Moment hierarchy for the spin-1/2 XYZ model in a field on the bilayer square lattice, J = (0.5, 1), η = 0.8, Δ = −0.3, h = 0.4

Spins 1/2 with Pauli matrices X, Y, Z sit on the infinite bilayer square lattice. Its 2D cell has two sites (A1, A2), and A1(1,0) is A1 shifted by (1,0) cells. Each cell's five bonds form two symmetry classes:
class 1, J₁ = 0.5: A1–A1(1,0), A1–A1(0,1), A2–A2(1,0), A2–A2(0,1) (in a layer, making separate nets)
class 2, J₂ = 1: A1–A2 (rungs, making dimers)
H = Σ J (XᵢXⱼ + η YᵢYⱼ + Δ ZᵢZⱼ) − h Σ Zᵢ counts each bond once, with η = 0.8, Δ = −0.3 and h = 0.4. Bound the ground-state energy per site, e.

Bounds and proved ranges are rounded outwards (lower ends down, upper ends up). Gaps and percentages come from the printed numbers.

Let x₁, x₂ be the means of ⟨XX⟩ over each class, y₁, y₂ those of ⟨YY⟩ over each class, z₁, z₂ those of ⟨ZZ⟩ over each class and m that of ⟨Z⟩ over the sites. Then e = x₁ + 0.5 x₂ + 0.8 y₁ + 0.4 y₂ − 0.3 z₁ − 0.15 z₂ − 0.4 m. Let each bond take the field (2/15)|J| from each end. One bond splits into blocks with ZZ = −1 and 1, with levels −0.75, 1.05, −19/60, 1/60 in class 1; −1.5, 2.1, −19/30, 1/30 in class 2. Term by term, e ≥ −2 × 0.75 − (1/2) × 1.5 = −2.2500.

Any state bounds e from above. These repeat a unit along the given cell vectors, perhaps with commuting or disjoint gates on top, so that interval arithmetic can evaluate them on the infinite lattice.
optimized unit | repeated by | e ≤
four unentangled spins | (1,1) (1,−1) | −1.5380
four spins with 10 commuting gates exp(−iθSᶻSᶻ), one a bond, in local axes | (1,1) (1,−1) | −1.5631
one 16-site cluster | (2,−2) (1,3) | −1.5612
one 16-site cluster joined by four 4-site gates | (2,2) (2,−2) | −1.5657

The matrix ⟨P†Q⟩ over any list of operators is positive semidefinite in every state. A ground state averaged over symmetries keeps its energy, so entries can be equated under translations and 16 point operations, and many vanish or coincide by spin symmetries and time reversal. Optimizing over the remaining entries, or moments, is a semidefinite program, whose dual certificate is verified in interval arithmetic. The list is centred on A1, with 1 included, and reach is the sum of an operator's sites' distances from the centre, in bonds. For example, with A1, A1(1,0), A2, A1(−1,0) as sites 0 to 3, the matrix's real part includes
P \ Q | X₀ | X₁ | X₂ | iZ₀Y₂ | iZ₀Y₃
X₀ | 1 | x₁ | x₂ | y₂ | y₁
X₁ | x₁ | 1 | ⟨X₁X₂⟩ | 0 | 0
X₂ | x₂ | ⟨X₁X₂⟩ | 1 | −z₂ | 0
iZ₀Y₂ | y₂ | 0 | −z₂ | 1 | ⟨Y₂Y₃⟩
iZ₀Y₃ | y₁ | 0 | 0 | ⟨Y₂Y₃⟩ | 1

rung | operators added (how many) | moments | e ≥ | relative gap to −1.5657 | seconds
1 | X, Y, Z to reach 1 (18); H's own bond strings to reach 1 (15) | 27 | −1.6305 | 4.1% | <0.1
2 | X, Y, Z to reach 3 (114); H's own bond strings to reach 3 (75) | 348 | −1.6301 | 4.1% | 0.3
3 | other Pauli strings on bonds to reach 1 (30) | 418 | −1.5795 | 0.88% | 0.3
4 | products of spins two steps apart to reach 2 (198) | 1289 | −1.5723 | 0.42% | 2
5 | X, Y, Z to reach 4 (198); other Pauli strings on bonds to reach 3 (150); three-spin products to reach 2 (270) | 4066 | −1.5692 | 0.22% | 27
Three-spin products live on connected triples.

Starting from rung 4's −1.5723, each group of operators is either dropped or extended by one shell, and the extensions' gains were used to choose rung 5:
operators | e ≥ if dropped | next reach (how many) | moments | e ≥ if extended
X, Y, Z | −1.5761 | 4 (198) | 1641 | −1.5715
H's own bond strings | −1.5742 | 5 (195) | 2087 | −1.5720
other Pauli strings on bonds | −1.5749 | 3 (150) | 1805 | −1.5713
products of spins two steps apart | −1.5795 | not run | – | –
three-spin products | absent | 2 (270) | 2094 | −1.5700
Dropping products of spins two steps apart costs most, 0.0072 or 109% of that rung's gap. Of the extensions that were run, that of three-spin products gains most, 0.0023 or 35% of that rung's gap. Adding other Pauli strings on bonds gained 0.0506 at first, but only 0.0026 of that is lost by dropping them now.

Rung 5 raises the −2.2500 found by hand to −1.5692, with a separate certificate that isn't printed. So −1.5692 ≤ e ≤ −1.5657, which is 0.0277 to 0.0312 below the unentangled state's −1.5380. Diagonalizing 16 sites with periods (2,2) (2,−2) gives an uncertified −1.5703, which the lower bound rules out for the infinite lattice. Minimizing and maximizing a mean under rung 4 and e ≤ −1.5657 bounds it too.
symmetry-averaged mean | rung 5, uncertified | best trial state | proved range
x₁ | −0.930 | −0.941 | −0.964 to −0.862
x₂ | −0.943 | −0.951 | −0.974 to −0.882
y₁ | −0.073 | −0.056 | not run
y₂ | −0.151 | −0.131 | not run
z₁ | −0.024 | −0.017 | not run
z₂ | −0.099 | −0.088 | not run
m | 0.175 | 0.176 | 0.095 to 0.249
XX on A1–A1(1,1) (2 steps) | 0.929 | not run | 0.853 to 0.963
XX on A1–A2(1,0) (2 steps) | 0.929 | not run | 0.858 to 0.963
XX on A1–A2(1,1) (3 steps) | −0.928 | not run | −0.965 to −0.851
XX on A1–A1(2,1) (3 steps) | −0.928 | not run | not run
XX on A1–A2(2,1) (4 steps) | 0.928 | not run | not run

At other values of h, rung 4 and a state with commuting gates, its repeating unit and angles chosen afresh for each row, give these bounds, beside some of the rung's uncertified means:
h | e ≥ | e ≤ | relative gap | m | XX on A1–A1(1,1)
0 | −1.5385 | −1.5278 | 0.70% | 0.00 | 0.95
0.2 | −1.5468 | −1.5366 | 0.66% | 0.08 | 0.94
0.6 | −1.6156 | −1.6074 | 0.51% | 0.26 | 0.89
0.8 | −1.6771 | −1.6699 | 0.43% | 0.35 | 0.84
1.2 | −1.8567 | −1.8509 | 0.31% | 0.55 | 0.68